Bounds on the spin states of a dimer of σ-, π- and δ-bonded ions with three electrons

The cluster has eight orbitals and three electrons, with model parameters in eV:
- ions A and B: orbitals σ, π, π′ and δ at ε = 0; U = 2, J = 0.3
Each atom has Σ εᵢnᵢ + U Σ nᵢ↑nᵢ↓, plus Kanamori's (U − 5J/2)nᵢnⱼ − 2J Sᵢ·Sⱼ + J(c†ᵢ↑c†ᵢ↓cⱼ↓cⱼ↑ + h.c.) for each pair of its orbitals. The hopping −t Σσ (c†ᵢσ cⱼσ + h.c.) has t = 2 for A(σ)–B(σ); t = 1 for A(π)–B(π) and A(π′)–B(π′); t = 0.25 for A(δ)–B(δ).

E(S) is this finite model's lowest energy with total spin S, measured from 1.1 eV, the rounded minimum without hopping. Which spin is lowest, and how much of the Hilbert space does a proof need?

Bounds are rounded outwards (lower ones down, upper ones up). Differences and percentages come from the printed numbers.

Write n(s) for an atom with n electrons and spin s. The atomic multiplets used below are
- A and B: 0(0) at 0; 1(1/2) at 0; 2(1) at 1.1; 2(0) at 1.7 and 2.9; 3(3/2) at 3.3; 3(1/2) at 4.2 and 5.1

Sort the states of spin S into classes by the multiplet on each atom, merging classes that differ by a symmetry of the bond pattern. If a state's parts have lengths xₖ, then ⟨H⟩ ≥ Σ fₖxₖ² − 2Σ τₖₗxₖxₗ, where fₖ is class k's atomic energy and τₖₗ, for l < k, is the norm of the hopping between two classes. So this comparison matrix's lowest eigenvalue bounds E(S) from below. H also conserves the parity of the electron count in each of {A(σ), B(σ)}, {A(π), B(π)}, {A(π′), B(π′)} and {A(δ), B(δ)}, so each parity sector can have its own matrix, and E(S) is at least the least of their bounds. Numerically a lowest state lies in (even, even, odd, even) for S = 1/2 and (odd, odd, odd, even) for S = 3/2. There the matrix has five classes for S = 1/2 and two classes for S = 3/2. Hopping within a class lowers f by the amount shown.

class | A B | f | τ to earlier rows, S = 1/2 | τ to earlier rows, S = 3/2 | x² at the bound, S = 1/2 | true weight
1 | 2(1) 1(1/2) | 0 | 0.500 within | 2.73 within | 0.410 | 0.472
2 | 2(0) 1(1/2) | 0.6 | 2.33 to 1, 1.57 within | no such state | 0.392 | 0.351
3 | 2(0) 1(1/2) | 1.8 | 1.38 to 1, 0.906 to 2, 0.250 within | no such state | 0.066 | 0.045
4 | 3(3/2) 0(0) | 2.2 | no such state | 2.45 to 1 | – | –
5 | 3(1/2) 0(0) | 3.1 | 2.08 to 1, 1.56 to 2 | no such state | 0.085 | 0.098
6 | 3(1/2) 0(0) | 4 | 1.59 to 1, 1.05 to 2, 0.866 to 3 | no such state | 0.047 | 0.034

With their entries unrounded, the matrices' lowest eigenvalues are at least −4.809 and −3.742. Next, keep all states below a cut in f. Alone they give an upper bound. Keeping their coupling to the rest, whose own block is replaced by floors from its comparison matrix, gives a lower bound. For S = 1/2 the cuts keep 120 and 128 of 168 states. The last row is a verified diagonalization, and the others took 0.2 s in all.

method | E(1/2) | E(3/2)
classes by charge alone | ≥ −4.201 | ≥ −3.742
classes by multiplet | ≥ −5.695 | ≥ −3.742
classes by multiplet and parity | ≥ −4.809 | ≥ −3.742
cut at 1 eV | [−4.108, −2.714] | [−3.593, −2.732]
cut at 3 eV | [−4.084, −2.967] | [−3.593, −3.592]
all states | [−4.0833, −4.0832] | [−3.5926, −3.5925]

For S = 1/2 the multiplet bound in the sector shown misses the last row's upper end by 0.7258 eV, or 18% of |E(1/2)|, which measures the gain from hopping. Making the true state's couplings between classes all negative changes nothing, so the slack comes from its parts not attaining the norms and floors. Finer classes needn't help: for S = 1/2, splitting the charge classes by multiplet lowers the bound. The ground state is a doublet, and the quartet is 490.6 to 490.8 meV higher. Given its upper bound, the rows down to classes by charge alone already exclude the other spin shown.

With every hopping scaled, the bound by multiplet and parity and a numerical eigenvector give these brackets.

factor | E(1/2) | E(3/2) | width/|E(1/2)|
0.25 | [−0.794, −0.670] | [−0.808, −0.784] | 19%
0.5 | [−2.059, −1.735] | [−1.747, −1.683] | 19%
1.5 | [−7.639, −6.516] | [−5.789, −5.552] | 17%
2 | [−10.496, −8.979] | [−7.852, −7.529] | 17%